Barta's bound for the XXZ model on a polyhedron of 24 triangles and 2 quadrilaterals

For 16 spins 1/2, H = Σ (−SᵢˣSⱼˣ − SᵢʸSⱼʸ − 0.5 SᵢᶻSⱼᶻ) over 40 bonds: the path 1–2–…–16, 1–4, 1–7, 2–5, 2–7, 2–8, 3–5, 4–6, 4–7, 5–8, 5–9, 6–9, 6–13, 6–14, 7–13, 8–12, 8–13, 9–12, 9–14, 10–12, 10–14, 10–16, 11–15, 12–15, 13–15, 14–16. Bound the lowest energy E with total Sᶻ = 0, and the step from E to the lowest energy with Sᶻ = 1.

Bounds are rounded outwards (lower ones down, upper ones up) unless marked “about”, and the stars' minima are rounded down. Errors and the step's range come from the printed bounds.

Every exchange element is −1/2, though the graph has odd loops, so E ≥ min Hψ/ψ for any ψ > 0 on the 12,870 configurations with 8 spins down. If a counts antiparallel bonds, ψ = 1 has Hψ/ψ = −5 − 0.25a. As a is at most 28 and averages 40×2×8×8/(16×15) = 64/3, −12 ≤ E ≤ −10.333.

Take ψ = tᵃ with t = 1.04. Exchanging an antiparallel bond's spins adds −½t^(the change in a) to the diagonal energy. The worst configuration at each a:
a | configurations | down spins of the worst | Hψ/ψ
28 | 34 | {2,4,5,7,10,12,14,15} | 2 − ½(4t⁻¹ + 20t⁻² + 4t⁻³) ≥ −10.947
27 | 144 | {1,3,5,7,10,12,13,14} | 1.75 − ½(t + 4 + 5t⁻¹ + 10t⁻² + 2t⁻³ + 3t⁻⁴ + 2t⁻⁵) ≥ −10.790
26 | 424 | {1,3,6,7,9,10,12,15} | 1.5 − ½(3t² + 6 + 4t⁻¹ + 7t⁻² + 4t⁻³ + 2t⁻⁴) ≥ −10.915
25 | 816 | {1,3,6,8,9,11,13,14} | 1.25 − ½(t³ + 5t + 6 + t⁻¹ + 9t⁻² + 3t⁻³) ≥ −10.888
24 | 1400 | {1,2,3,6,10,12,13,14} | 1 − ½(t² + 6t + 8 + 6t⁻¹ + 3t⁻²) ≥ −10.933
23 | 1680 | {1,2,3,6,10,11,13,14} | 0.75 − ½(t³ + 2t² + 7t + 7 + 4t⁻¹ + 2t⁻²) ≥ −10.882
22 | 1880 | {2,3,6,7,10,11,13,14} | 0.5 − ½(6t² + 12t + 4) ≥ −10.985
21 | 1904 | {1,3,6,9,10,12,13,14} | 0.25 − ½(2t⁴ + 2t³ + 7t² + 4t + 2 + 2t⁻¹ + 2t⁻²) ≥ −10.797
20 | 1566 | {1,2,5,6,9,10,11,14} | −½(4t⁴ + 2t³ + 4t² + 8t + 2) ≥ −10.788
19 | 1136 | {1,3,4,6,9,10,11,14} | −0.25 − ½(t⁶ + 2t⁴ + 3t³ + 6t² + 4t + 2 + t⁻¹) ≥ −10.546
18 | 760 | {1,4,5,6,9,10,11,14} | −0.5 − ½(2t⁶ + 4t⁴ + 4t³ + 4t² + 4t) ≥ −10.598
17 | 560 | {1,3,4,5,9,10,11,12} | −0.75 − ½(t⁶ + 2t⁵ + 3t⁴ + 3t³ + 6t² + t + 1) ≥ −10.307
16 | 340 | {1,2,5,8…12} | −1 − ½(4t⁶ + 2t⁵ + 4t⁴ + 2t³ + 2t² + 2t) ≥ −10.334
15 | 128 | {4…9,12,13} | −1.25 − ½(t⁶ + 3t⁵ + 2t⁴ + 7t³ + 2t²) ≥ −9.897
14 | 48 | {2,3,5,8…12} | −1.5 − ½(6t⁶ + 4t⁵ + 4t⁴) ≥ −10.069
13 | 16 | {1,2,3,5…9} | −1.75 − ½(t⁶ + t⁵ + 5t⁴ + t² + t + t⁻¹ + 2t⁻² + t⁻³) ≥ −8.827
12 | 8 | {1…6,8,9} | −2 − ½(t⁵ + 6t⁴ + 2t + t⁻¹ + 2t⁻²) ≥ −8.564
11 | 16 | {1,2,4…9} | −2.25 − ½(3t⁶ + t⁵ + 4t⁴ + t³ + 2t²) ≥ −8.741
10 | 8 | {1…7,9} | −2.5 − ½(3t⁶ + 2t⁴ + 2t³ + 2t² + t⁻²) ≥ −8.237
8 | 2 | {1…8} | −3 − ½(4t⁶ + 4t²) ≥ −7.694
So E ≥ −10.985. Raising t worsens the row a = 22, and lowering it a = 28. Numerically, those values of a hold 15% and 0.54% of the true state's weight.

For comparison, a star of d bonds with Sᶻ = m has its lowest level at −Δ/4 − ½√((d+1)²/4 + (Δ² − 1)m²) if |m| ≤ (d − 1)/2, where Δ = −0.5 is the zz coupling. Its polarized states, at Δd/4, lie higher. H is half the sum of the stars of 3, 5 and 6 bonds around every site, with the minima 0.125 − 4/4, 0.125 − 6/4 and 0.125 − ½√(3.5² − 0.75×0.5²), so E ≥ ½(−4×0.875 − 4×1.375 − 8×1.612) = −10.948.

The eigenvector certifies −10.47168 ≤ E ≤ −10.47167. Barta's and Rayleigh's bounds, each optimized, with parameters counted after symmetry and errors relative to that upper end:
  tᵃ (1 parameter): −10.973 (4.8%) and −10.436 (0.34%)
  a factor per bond (7 parameters): −10.818 (3.3%) and −10.444 (0.26%)
  + pairs at distance 2 (19 parameters, 0.4 s): −10.521 (0.47%) and −10.47160 (<0.001%)
  + all pairs (22 parameters, 0.2 s): −10.515 (0.41%) and −10.47162 (<0.001%)
Rayleigh's best t is about 1.060, and at its unrounded value Barta's bound is about −11.2.

With 7 spins down, such functions give [−10.43, −10.38809]. So by them alone the step lies between −10.43 + 10.47162 = 0.04162 and −10.38809 + 10.515 = 0.12691. That sector's eigenvector certifies [−10.38816, −10.38815], and the two eigenvectors narrow the difference to [0.08351, 0.08353].